Delsarte–Yudin bounds for 44 pure states on ℂP³ with the Coulomb repulsion 1/r

N = 44 pure states of a system with 4 levels act as classical particles. Unit vectors x and y have the distance r = √(1 − |⟨x,y⟩|²). The energy E sums 1/r over all 946 pairs, and E₀ is its minimum.

Bounds are rounded outwards (lower ones down, upper ones up). Gaps come from the printed bounds.

With t = |⟨x,y⟩|², a pair has f(t) = 1/(1 − t)^(1/2). The zonal polynomials of ℂP³ are P₁ = (4t − 1)/3, P₂ = (15t² − 10t + 1)/6, P₃ = (56t³ − 63t² + 18t − 1)/10, P₄ = (210t⁴ − 336t³ + 168t² − 28t + 1)/15, … By the addition theorem, each structure factor S_k = 1 + (1/22) Σ_pairs P_k(t) is a sum of squares. For h = Σ c_k P_k,
E = 968 c₀ − 22 h(1) + Σ_pairs (f − h) + 22 Σ_(k≥1) c_k S_k,
so E₀ ≥ 968 c₀ − 22 h(1) if h ≤ f and c₁, c₂, … ≥ 0.

Where should h touch f? The uniform moments are ⟨t^j⟩ = 1/4, 1/10, 1/20, 1/35, … If S₁ to S_m vanished, a particle's 43 partners would have Σ t^j = 44⟨t^j⟩ − 1 = 10, 17/5, 6/5, 9/35, … up to j = m. Rule m, the Gauss or Radau quadrature for these sums, puts w partners at each root t of a polynomial. As f's derivatives are nonnegative, its Hermite interpolant there is an h ≤ f. Each has c_k ≥ 0, and proves E₀ ≥ 22 Σ w f. The last column is the rule's own 1 + Σ w P_(m+1)(t), which no real configuration can make negative. All entries are calculated from the unrounded t and w.
m | polynomial | t (w) | f(t) | lower bound | S_(m+1)
1 | 43t − 10 | 0.233 (43) | 1.142 | 1079.8 | −2.7
2 | t(50t − 17) | 0 (13.59), 0.340 (29.41) | 1.000, 1.231 | 1095.41 | −0.25
3 | 105t² − 40t + 1 | 0.027 (15.97), 0.354 (27.03) | 1.014, 1.244 | 1096.063 | 2.3
At m = 4, the rule has a root outside (0, 1). Rule 3 has S₅ = 0.58, S₆ = 0.66, S₇ = 1.4, S₈ = 0.95, S₉ = 0.92, and nothing negative up to k = 16, so by duality those degrees add nothing.

For an explicit h of degree 3, round the nodes to 0.05, 0.05, 0.35, 0.35 (doubled where h is tangent). Calculated unrounded and shown to 6 decimals, f's divided differences are
order 0: 1.025978, 1.025978, 1.240347, 1.240347
order 1: 0.539989, 0.714563, 0.954113
order 2: 0.581916, 0.7985
order 3: 0.721948
h = 1.025978 + 0.539989(t − 0.05) + 0.581916(t − 0.05)² + 0.721948(t − 0.05)²(t − 0.35)
= 0.999802 + 0.50887t + 0.257039t² + 0.721948t³
= 1.188821 + 0.742227 P₁ + 0.427692 P₂ + 0.128919 P₃.
Here f − h = (t − 0.05)²(t − 0.35)² f⁽⁴⁾(ξ)/24 ≥ 0, h(1) = 2.487659 and E₀ ≥ 1096.05.

The best of 1000 numerical descents has, numerically, 11 kinds of site, with t from 0.0001 to 0.543. Its verified energy gives 1096.063 ≤ E₀ ≤ 1096.583. Random positions average 1135.20, so the correlation energy (the amount that the upper bound saves) is 38.62. Relative to the correlation energy, the gap is 43% at degree 1, 3.0% at 2 and 1.3% at 3.

Of the remaining gap of 0.520, Σ (f − h) supplies 47.9% (all shares are uncertified, and from unrounded values). Here the trial's pairs are assigned to the relaxed optimum's nearest shell in t:
r | partners, relaxed | partners, trial | share of gap
0.804 | 27.0 | 28.18 | 43.4%
0.986 | 16.0 | 14.82 | 4.5%
The S_k supply 52.1%. Forbidding P_k at degree 3 adds the last column to the relative gap. A 0 means zero within the solvers' tolerance.
k | c_k | relaxed S_k | trial S_k | share of gap | loss
1 | 0.741 | 0 | 7.4×10⁻⁵ | 0.2% | 323%
2 | 0.425 | 0 | 0.0027 | 4.9% | 42%
3 | 0.125 | 0 | 0.089 | 47.0% | 1.7%

No slack term can exceed the gap, so a ground state has every r ≥ 0.38 (by interval bounds on the last f − h; the trial's least is 0.676) and S₁ ≤ 0.520/(22c₁) ≤ 0.032.